Casimir inequalities for the spin-½ Heisenberg asymmetric sawtooth chain

Each cell n ∈ ℤ has spins aₙ and bₙ of length ½ (ħ = 1), and

H = Σₙ [4 aₙ·bₙ + bₙ·aₙ₊₁ + 8 aₙ·aₙ₊₁].

Bound the ground-state energy per cell, e, in exact rationals by adding angular momenta.

Bounds and percentage ranges are rounded outwards (lower ends down, upper ends up). The gap and percentages come from the printed bounds.

Averaged over n, let x = ⟨aₙ·bₙ⟩, y = ⟨bₙ·aₙ₊₁⟩ and z = ⟨aₙ·aₙ₊₁⟩, so that e = 4x + y + 8z. A block here is two groups of spins, with one coupling inside each and one between them. The pairs in a group of total length A add up to [A(A + 1) − Σs(s + 1)]/2, and groups of lengths A ≥ B have a scalar product in [−B(A + 1), AB]. A block's lowest level is a linear inequality on the means, and a linear program combines these.

Single bonds give x ≥ −3/4, y ≥ −3/4 and z ≥ −3/4, so e ≥ −3 − 3/4 − 6 = −39/4 = −9.75.

Blocks of three spins:
- (a₁ + b₁ + a₂)² ≥ 3/4 (spin ½ or more) puts its three pairs' sum at or above (3/4 − 3×3/4)/2, so x + y + z ≥ −3/4 (the last optimum had −9/4).
- a₁·(b₁ + a₂) ≥ −½×(1 + 1), so x + z ≥ −1 (was −3/2).
- a₂·(a₁ + a₃) ≥ −½×(1 + 1), so z ≥ −1/2 (was −3/4).
Then e = (x + y + z) + 3(x + z) + 4z ≥ −3/4 − 3 − 2 = −23/4 = −5.75. An optimal point is x = −1/2, y = 1/4, z = −1/2.

Blocks of four spins:
- a₂·(a₁ + b₂ + a₃) ≥ −½×(3/2 + 1), so x + 2z ≥ −5/4 (was −3/2).
Then e = (x + y + z) + 3(x + 2z) + z ≥ −3/4 − 15/4 − 1/2 = −5. An optimal point is x = −1/4, y = 0, z = −1/2. Such blocks of five or six gain nothing in x, y and z alone.

Bring in the uncoupled p = ⟨aₙ·bₙ₊₁⟩ and q = ⟨aₙ·aₙ₊₂⟩, which must cancel in the end:
- With a₁ + b₂ + a₃ of length ½ or 3/2, 3 a₂·(a₁ + b₂ + a₃) + a₁·b₂ + a₁·a₃ + b₂·a₃ is at least −9/4 − 3/4 = −3 or −15/4 + 3/4 = −3, so 3x + y + 6z + p + q ≥ −3.
- With b₂ + a₃ of length 0 or 1, −2 a₁·(b₂ + a₃) + b₂·a₃ is at least 0 − 3/4 = −3/4 or −1 + 1/4 = −3/4, so y − 2p − 2q ≥ −3/4.
Then e = (2/3)(3x + y + 6z + p + q) + 2(x + 2z) + (1/3)(y − 2p − 2q) ≥ −2 − 5/2 − 1/4 = −19/4 = −4.75. An optimal point is x = −3/4, y = 1/4, z = −1/4, p = 1/4, q = 1/4.

All two-group blocks of up to six among seven consecutive spins (ordered a₁, b₁, a₂, …), with 12 unknowns, stay at −19/4. The uncoupled p and q were picked with hindsight, by trying subsets of the means in this program's certificate.

From above, take products of blocks in which two groups at full length are coupled to their least total spin. The projection theorem gives the moments, and a bond between blocks has their product. Periods of 1, 2, 3 and 4 cells were searched.
- Single spins, repeated every two cells: point a₁, b₂ up and b₁, a₂ down. Then x = −1/4, y = 1/4 and z = −1/4, so e ≤ −11/4 = −2.75.
- Pairs, repeated every cell: couple a₁ with b₁ to a singlet, so that ⟨a₁·b₁⟩ = −3/4. Then x = −3/4, y = 0 and z = 0, so e ≤ −3.
- Up to five spins, repeated every two cells: couple a₁ + b₂ (spin 1) with b₁ + a₂ (spin 1) to a singlet, so that, for example, ⟨a₁·b₁⟩ = −1/2. Then x = −1/2, y = (1/4 + 0)/2 = 1/8 and z = (−1/2 + 0)/2 = −1/4, so e ≤ −31/8 = −3.875.

Numerically, locally translation-invariant density matrices on 10 spins certify e ≥ −4.471 (0.3 s for the best cluster tried), and a matrix-product state of bond dimension 32 certifies e ≤ −4.425 (0.7 s). The gap between the rational bounds −19/4 and −31/8 is 0.875, about 20% of |e| ≈ 4.425. By the numerical bounds, the rational lower bound's own error is 31 to 38% of that gap.

The matrix-product state has x = −0.4495, y = 0.2074, z = −0.3544, p = 0.2153 and q = 0.1393 (uncertified). Its excess over −19/4 is the sum of each inequality's slack times its multiplier:

inequality | slack | multiplier | product
3x + y + 6z + p + q ≥ −3 | 0.0871 | 2/3 | 0.0581
x + 2z ≥ −5/4 | 0.0917 | 2 | 0.1834
y − 2p − 2q ≥ −3/4 | 0.2482 | 1/3 | 0.0827

These products, from the rounded means, add up to 0.3242.

With coupling J on the z bonds, e = 4x + y + Jz. Keep to coupled pairs. Other blocks then matter too:
- b₁·(a₁ + a₂) ≥ −½×(1 + 1), so x + y ≥ −1.

J | optimal x, y, z | e ≥
0 to 1 | −3/4, −1/4, 1/4 | −13/4 + (1/4)J
1 to 7 | −3/4, 1/4, −1/4 | −11/4 − (1/4)J
7 to 16 | −1/4, 0, −1/2 | −1 − (1/2)J